The magnetization curve of the spin-½ Heisenberg tetramerized chain

Each cell n ∈ ℤ has spins aₙ, bₙ, cₙ and dₙ of length ½ (ħ = 1), and

H = H₀ − h Sᶻ_total, with H₀ = Σₙ [aₙ·bₙ + bₙ·cₙ + cₙ·dₙ + 1.5 dₙ·aₙ₊₁].

Bound M, the ground state's Sᶻ per cell, for h ≥ 0.

Bounds on energies, M and h are rounded outwards (lower ones down, upper ones up). Widths come from the printed bounds.

Let e(h) be the ground-state energy per cell. At h = 2, the translates of

K = a₂·b₂ + b₂·c₂ + 0.25 c₁·d₁ + 0.75 c₂·d₂ + d₁·a₂ + 0.5 d₂·a₃ − 1.5 aᶻ₂ − 0.5 aᶻ₃ − 2 bᶻ₂ − 0.25 cᶻ₁ − 1.75 cᶻ₂ − dᶻ₁ − dᶻ₂

add up to H. The lowest sectors of K begin at −2.893 for total Sᶻ = ½ (35 states), −3.112 for 3/2 (21), −3.100 for 5/2 (7) and −2.875 for 7/2 (1). So e(2) ≥ −3.112.

Below, L ≤ e comes in the same way from clusters of up to ten spins, with the best added operator that cancels between translates. These are separate certificates, which are not printed, and L(2) = −3.1028 improves on the bound from K. A matrix-product state with ⟨H₀⟩ ≤ ε and magnetization m (both rounded safely) gives e ≤ U = ε − hm, rounded up. Reversing all spins shows that M ≥ 0 for h > 0. A ground state at h is a trial state at h′, so (h′ − h)M ≤ U(h) − L(h′), and the best h′ on each side gives the last column. A cluster certificate proves M = 2 for h > 2.310.

h | ε | m | U | L | proved M
0 | −2.0687 | 0 | −2.0687 | −2.081 | within ±0.041
0.2 | −2.0687 | 0 | −2.0687 | −2.081 | 0 to 0.082
0.4 | −2.0514 | 0.0437 | −2.0688 | −2.085 | 0 to 0.28
0.6 | −1.9605 | 0.2341 | −2.1009 | −2.123 | 0.07 to 0.42
0.8 | −1.8758 | 0.3552 | −2.1599 | −2.187 | 0.18 to 0.53
1 | −1.762 | 0.4813 | −2.2433 | −2.265 | 0.30 to 0.65
1.2 | −1.5971 | 0.6307 | −2.3539 | −2.373 | 0.44 to 0.77
1.4 | −1.2244 | 0.9126 | −2.502 | −2.5076 | 0.64 to 1.01
1.6 | −1.1015 | 1 | −2.7015 | −2.7027 | 0.969 to 1.004
1.8 | −1.10157 | 1 | −2.9015 | −2.90257 | 0.994 to 1.007
2 | −1.1015 | 1 | −3.1015 | −3.1028 | 0.99 to 1.12
2.2 | −0.2862 | 1.3787 | −3.3193 | −3.3254 | 1.08 to 1.78
2.4 | 1.125 | 2 | −3.675 | −3.675 | 2

The trial states stay at m ≈ 0 from h = 0 to 0.2, but with U − L up to 0.0123 there, M is held only loosely. The trial state at h = 0 has, averaged over n, ⟨aₙ·bₙ⟩ = −0.231, ⟨bₙ·cₙ⟩ = −0.638, ⟨cₙ·dₙ⟩ = −0.231 and ⟨dₙ·aₙ₊₁⟩ = −0.646.

The trial energy −1.10157 − h exceeds L(1.6) by at most 0.00113 and L(2) by at most 0.00123, so 1 − 0.00113/(h − 1.6) ≤ M ≤ 1 + 0.00123/(2 − h) in between. For 1.7 ≤ h ≤ 1.9, this keeps M within 0.988 to 1.013, where 1 is 1/2 of saturation. The trial state at h = 1.8 has, averaged over n, ⟨aᶻₙ⟩ = 0.090, ⟨bᶻₙ⟩ = 0.410, ⟨cᶻₙ⟩ = 0.410, ⟨dᶻₙ⟩ = 0.090, ⟨aₙ·bₙ⟩ = −0.180, ⟨bₙ·cₙ⟩ = 0.112, ⟨cₙ·dₙ⟩ = −0.180 and ⟨dₙ·aₙ₊₁⟩ = −0.569.

At h = 1.8, the rows 1.6 and 2 give (−2.7027 + 2.9015)/0.2 ≤ M ≤ (−2.9015 + 3.1028)/0.2. That interval depends on the cluster (a run of sites in the order a₁, b₁, c₁, d₁, a₂, …) as follows.

best of up to three clusters of each length, by the sum of both L | L(1.6) | L(2) | M(1.8) | width, as a part of saturation | time
b₁…b₂ | −2.728 | −3.152 | 0.86 to 1.26 | 20% | 0.1 s
a₁…b₂ | −2.722 | −3.113 | 0.89 to 1.06 | 8.5% | 0.2 s
a₁…c₂ | −2.7096 | −3.1099 | 0.959 to 1.042 | 4.2% | 0.3 s
b₁…a₃ | −2.7079 | −3.1079 | 0.968 to 1.032 | 3.2% | 0.5 s
b₁…b₃ | −2.7039 | −3.1042 | 0.988 to 1.014 | 1.3% | 2 s
first table (up to 10 spins) | −2.7027 | −3.1028 | 0.994 to 1.007 | 0.65% | 9 s

The rounded table can't prove an exactly flat plateau, but it limits how wide one can be. A state of magnetization M has ⟨H₀⟩ ≥ L + hM for every row of the first table. To be a ground state it must lie at or below every trial energy, which is possible only between the fields listed here for chosen values of M.

M | ⟨H₀⟩ ≥ | lowest h | highest h
0 | −2.081 | 0 | (−1.9605 + 2.081)/0.2341 ≤ 0.52
1 | −1.10257 | (−1.10257 + 1.2244)/(1 − 0.9126) ≥ 1.39 | (−0.2862 + 1.10257)/(1.3787 − 1) ≤ 2.16